XY triangular-lattice fragment of five spins with a staggered mode

With Pauli matrices X, Y, Z, and no cut-off on the quanta, whose energy is the unit,
H = h + a†a + gV(a + a†), g = 0.4,
h = −0.5(X₁X₂ + Y₁Y₂ + X₂X₃ + Y₂Y₃ + X₂X₄ + Y₂Y₄ + X₂X₅ + Y₂Y₅ + X₃X₄ + Y₃Y₄ + X₄X₅ + Y₄Y₅),
V = X₁ − X₂ + X₃ + X₄ + X₅.
Enclose the lowest energy E.

Bounds are rounded outwards (lower ones down, upper ones up). Gaps come from the printed numbers.

h has the lowest level −3.727. With |A|² = A†A, dropping |a + gV|² leaves h − 0.16V² ≥ −4.977, where
V² = 5 − 2(X₁X₂ − X₁X₃ − X₁X₄ − X₁X₅ + X₂X₃ + X₂X₄ + X₂X₅ − X₃X₄ − X₃X₅ − X₄X₅).
The bound ignores the commutators
C = [h, V] = −i(Y₁Z₂ − Z₁Y₂ − Y₂Z₃ + Z₂Y₃ − Y₂Z₄ + Z₂Y₄ − Y₂Z₅ + Z₂Y₅ − Y₃Z₄ − Z₃Y₄ − Y₄Z₅ − Z₄Y₅),
D = [V, C] = 4(Y₁Y₂ + Z₁Z₂ + Y₂Y₃ + Z₂Z₃ + Y₂Y₄ + Z₂Z₄ + Y₂Y₅ + Z₂Z₅ + Y₃Y₄ − Z₃Z₄ + Y₄Y₅ − Z₄Z₅),
C†C = 12 − 2(X₁X₂ − Y₁Y₃ − Z₁Z₃ − Y₁Y₄ − Z₁Z₄ − Y₁Y₅ − Z₁Z₅ + X₂X₃ − Y₂Y₃ + Z₂Z₃ + X₂X₄ + X₂X₅ − Y₂Y₅ + Z₂Z₅ − X₃X₄ − Y₃Y₄ − Z₃Z₄ − X₄X₅ − Y₄Y₅ − Z₄Z₅) + 4(Y₂Y₄ − Z₂Z₄ + Y₃Y₅ + Z₃Z₅) − 2(Y₁Z₂Y₃Z₄ + Y₁Z₂Z₃Y₄ − Z₁Y₂Y₃Z₄ − Z₁Y₂Z₃Y₄ + Y₁Z₂Y₄Z₅ + Y₁Z₂Z₄Y₅ − Z₁Y₂Y₄Z₅ − Z₁Y₂Z₄Y₅ − Y₂Y₃Z₄Z₅ − Y₂Z₃Z₄Y₅ + Z₂Y₃Y₄Z₅ + Z₂Z₃Y₄Y₅) + 4(Y₂Z₃Y₄Z₅ − Z₂Y₃Z₄Y₅).

Eigenstates have ⟨[H, Va]⟩ = ⟨(C − V)a − gV²⟩ = 0. Adding cg times this and its adjoint turns the square into |a + g(1 − c)V − gcC|², and leaves h − g²[(1 + c²)V² − c(1 − c)D + c²C†C]. Its lowest level, a lower bound on E for any c, is at least −4.939 at c = 0.03, −4.921 at 0.05, −4.899 at 0.1, −4.909 at 0.15 and −4.946 at 0.2 (near the best of eleven values tried, 20 ms in all). For c = 0.1 the operator is
h − 0.1616V² + 0.0144D − 0.0016C†C = −0.8272 − 0.1736(X₁X₂ + X₂X₃ + X₂X₄ + X₂X₅) − 0.4424Y₁Y₂ + 0.0576Z₁Z₂ − 0.3232(X₁X₃ + X₁X₄ + X₁X₅ + X₃X₅) − 0.0032(Y₁Y₃ + Z₁Z₃ + Y₁Y₄ + Z₁Z₄ + Y₁Y₅ + Z₁Z₅) − 0.4456(Y₂Y₃ + Y₂Y₅ + Y₃Y₄ + Y₄Y₅) + 0.0608(Z₂Z₃ + Z₂Z₅ − Z₃Z₄ − Z₄Z₅) − 0.4488Y₂Y₄ + 0.064Z₂Z₄ − 0.8264(X₃X₄ + X₄X₅) − 0.0064(Y₃Y₅ + Z₃Z₅) + 0.0032(Y₁Z₂Y₃Z₄ + Y₁Z₂Z₃Y₄ − Z₁Y₂Y₃Z₄ − Z₁Y₂Z₃Y₄ + Y₁Z₂Y₄Z₅ + Y₁Z₂Z₄Y₅ − Z₁Y₂Y₄Z₅ − Z₁Y₂Z₄Y₅ − Y₂Y₃Z₄Z₅ − Y₂Z₃Z₄Y₅ + Z₂Y₃Y₄Z₅ + Z₂Z₃Y₄Y₅) − 0.0064(Y₂Z₃Y₄Z₅ − Z₂Y₃Z₄Y₅).

The adiabatic bound works with the coordinate q = (a + a†)/2 instead. The zero-point energy of an oscillator of frequency κ gives a†a ≥ (1 − κ²)q² − (1 − κ)/2, and what is left can be minimized at each q. The lowest level of h + 0.8qV is concave in q, so it lies above its chords, and its slope is at most 4 in size. At q = 0, ±0.4, …, ±2.4 it is at least −3.727, −4.479, −5.364, −6.285, −7.22, −8.163, −9.111. With κ = 0.15 the worst piece is −3.522 − 2.3025q + 0.9775q² − 0.425, at q ≈ 1.178, so E ≥ −5.303. A finer and wider grid gives −5.302 at κ = 0.15, and a coherent state at q = 1.2 gives E ≤ −4.844.

Ritz gives −4.319 with 1 quantum, −4.618 with 2, −4.825 with 4 and −4.858390 with 8. From below, E ≥ x if every 32×32 pivot Fₙ = h + n − x − (n + 1)g²VFₙ₊₁⁻¹V is positive, where a completed square shows Fₙ ≥ n/2 for large n. With that and Ritz at 28 quanta, E is in [−4.8584808, −4.8584807] (80 ms). Relative to the shift from h's level (≈ 1.13) the gaps are 10% (square), 3.6% (commutator) and 39% (adiabatic).

uncertified means | h | V² | D | C†C
lowest level at c = 0 | −3.63 | 8.43 | 9.43 | 16.59
at c = 0.1 | −3.58 | 8.61 | 6.84 | 15.30
Ritz state, with ⟨a†a⟩ ≈ 1.3 | −3.51 | 8.74 | 5.03 | 14.95

As g varies, with the lower bounds on the left:
g | square | commutator (c) | adiabatic (κ) | E | coherent state
0.1 | −3.797 | −3.787 (0.15) | −3.948 (0.75) | [−3.777, −3.776] | −3.763
0.2 | −4.016 | −3.979 (0.15) | −4.256 (0.5) | [−3.949, −3.948] | −3.918
0.3 | −4.402 | −4.341 (0.15) | −4.695 (0.3) | [−4.299, −4.298] | −4.274
0.4 | −4.977 | −4.899 (0.1) | −5.302 (0.15) | [−4.859, −4.858] | −4.844
0.6 | −8.259 | −8.180 (0.05) | −8.626 (0.05) | [−8.135, −8.134] | −8.127
0.8 | −15.120 | −15.087 (0.03) | −15.566 (0) | [−15.067, −15.066] | −15.065